Bosons at fillings 1, 3 and 10 of graphene's N = 1 Landau level, with Yukawa repulsion

Spinless bosons on the infinite plane are confined to graphene's N = 1 Landau level, with ν particles per flux quantum. Lengths are in magnetic lengths. The pair potential is v(r) = exp(−0.3r)/r, with transform v̂(k) = 2π/√(k² + 0.09). The level's form factor is F = 1 − (1/4)x, with x = k². We bound ε, the least interaction energy per particle less the uniform mean field, in this projected model.

Bounds are rounded outwards: lower ones and their terms down, and upper ones (the trial states' energies) up. Gaps and percentages come from the printed numbers.

The guiding centres Rⱼ have a structure factor s = ⟨|Σⱼ exp(ik·Rⱼ)|²⟩/N ≥ 0, averaged over angles and without the mean density's peak. Write x = k² and [f] = ∫s f exp(−x/2) dx. A particle has on average aₘ = 2ν − 2(−1)ᵐ + [Lₘ] ≥ 0 partners of relative angular momentum m, with Laguerre's Lₘ(x). The statistics make aₘ = 0 for odd m. With U = (1 − (1/4)x)² v̂/(4π), ε = ε₀ + [U]/2, where ε₀ = −½∫U exp(−x/2) dx = −0.3139, rounded down. Since s ≥ 0, any W ≤ U has [W] ≤ [U]. A certificate is a W whose moment the constraints bound from below. Interval arithmetic proves each inequality for all x > 0.

ν = 1.
W = −0.0056L₁ − 0.0055L₃ + 0.0019L₅ + 0.0013L₆ + 0.0006L₇ = −0.0073 + 0.0006x + 0.0346x²/2 − 0.0605x³/6 + 0.05x⁴/24 − 0.0223x⁵/120 + 0.0055x⁶/720 − 0.0006x⁷/5040 ≤ U

x | 0.5 | 1 | 2 | 3.8 | 7 | 11.4 | 19
U | 0.4984 | 0.2694 | 0.0865 | 0.0006 | 0.1056 | 0.5048 | 1.609
W | −0.0038 | 0.0024 | 0.0103 | 0.0003 | 0.0655 | 0.5033 | 1.413

So [W] = 0.0198 + 0.0146ν + 0.0013a₆, and ε ≥ −0.3139 + 0.0172 = −0.2967.

ν = 3.
W = −0.0036L₁ − 0.0044L₃ + 0.0009L₅ = −0.0071 + 0.0123x − 0.0042x²/2 − 0.0046x³/6 + 0.0045x⁴/24 − 0.0009x⁵/120 ≤ U

x | 0.5 | 1 | 2 | 3.9 | 7 | 10 | 13.6
U | 0.4984 | 0.2694 | 0.0865 | 0.0002 | 0.1056 | 0.3542 | 0.7784
W | −0.0016 | 0.0025 | 0.0057 | 0.0001 | 0.0373 | 0.2642 | 0.7682

So [W] = 0.0142 + 0.0142ν, and ε ≥ −0.3139 + 0.0284 = −0.2855.

ν = 10. Use the same certificate.

So [W] = 0.0142 + 0.0142ν, and ε ≥ −0.3139 + 0.0781 = −0.2358.

From above, a condensate with one vortex in each cell of area 2π has ε = νΣU(G²) exp(−G²/2), over nonzero reciprocal vectors. The triangular lattice's first shells, of six each, have G² = 4π/√3 times 1, 3 and 4, where U = 0.1222, 2.110 and 3.626. The table sums all shells, unrounded, and its rectangular lattice is the best of 93 shapes tried. Laughlin's 1/p state has aₘ = 0 for m < p, so its energy is at most the largest that the constraints then allow.

State | ν = 1 | ν = 3 | ν = 10
triangular vortex lattice | 0.020 | 0.060 | 0.198
square vortex lattice | 0.017 | 0.049 | 0.161
rectangular vortex lattice, sides 1 : √2.75 | 0.009 | 0.026 | 0.085
domains of Laughlin's 1/2 and a vortex lattice | 0.222 (lattice at ν = 5/4) | 0.375 (lattice at ν = 13/4) | –

Optimized lower bounds follow, first from the pair constraints up to a given m, and last with one group of them left out.

Constraints | ν = 1 | ν = 3 | ν = 10 | Time
s ≥ 0 alone | −0.314 | −0.314 | −0.314 | –
m ≤ 1 | −0.314 | −0.314 | −0.314 | 0.02 s
m ≤ 3 | −0.314 | −0.314 | −0.314 | 0.03 s
m ≤ 5 | −0.300 | −0.285 | −0.235 | 0.04 s
m ≤ 7 | −0.297 | −0.281 | −0.227 | 0.05 s
m ≤ 11 | −0.296 | −0.281 | −0.227 | 0.05 s
m ≤ 15 | −0.296 | −0.281 | −0.226 | 0.09 s
m ≤ 19 | −0.296 | −0.281 | −0.226 | 0.1 s
m ≤ 19 without the statistics' zeros | −0.314 | −0.314 | −0.314 | –
m ≤ 19 without aₘ ≥ 0 | −0.300 | −0.285 | −0.233 | –

With gaps relative to |ε₀|:
At ν = 1, −0.296 ≤ ε ≤ 0.009 (97%).
At ν = 3, −0.281 ≤ ε ≤ 0.026 (98%).
At ν = 10, −0.226 ≤ ε ≤ 0.085 (99.1%).

The first amplitudes at the relaxations' optima are uncertified, and 0 means under 0.0005.

m | 0 | 2 | 4 | 6
pseudopotential Vₘ | 0.483 | 0.186 | 0.0838 | 0.0517
ν = 1: aₘ with pair constraints | 1.27 | 3.64 | 8.58 | 0
in the best trial state | 2.63 | 3.78 | 6.67 | 0.67
ν = 3: aₘ with pair constraints | 6.54 | 11.04 | 22.70 | 0
in the best trial state | 7.90 | 11.33 | 20.00 | 2.02
ν = 10: aₘ with pair constraints | 25.02 | 36.88 | 71.86 | 0
in the best trial state | 26.32 | 37.78 | 66.66 | 6.73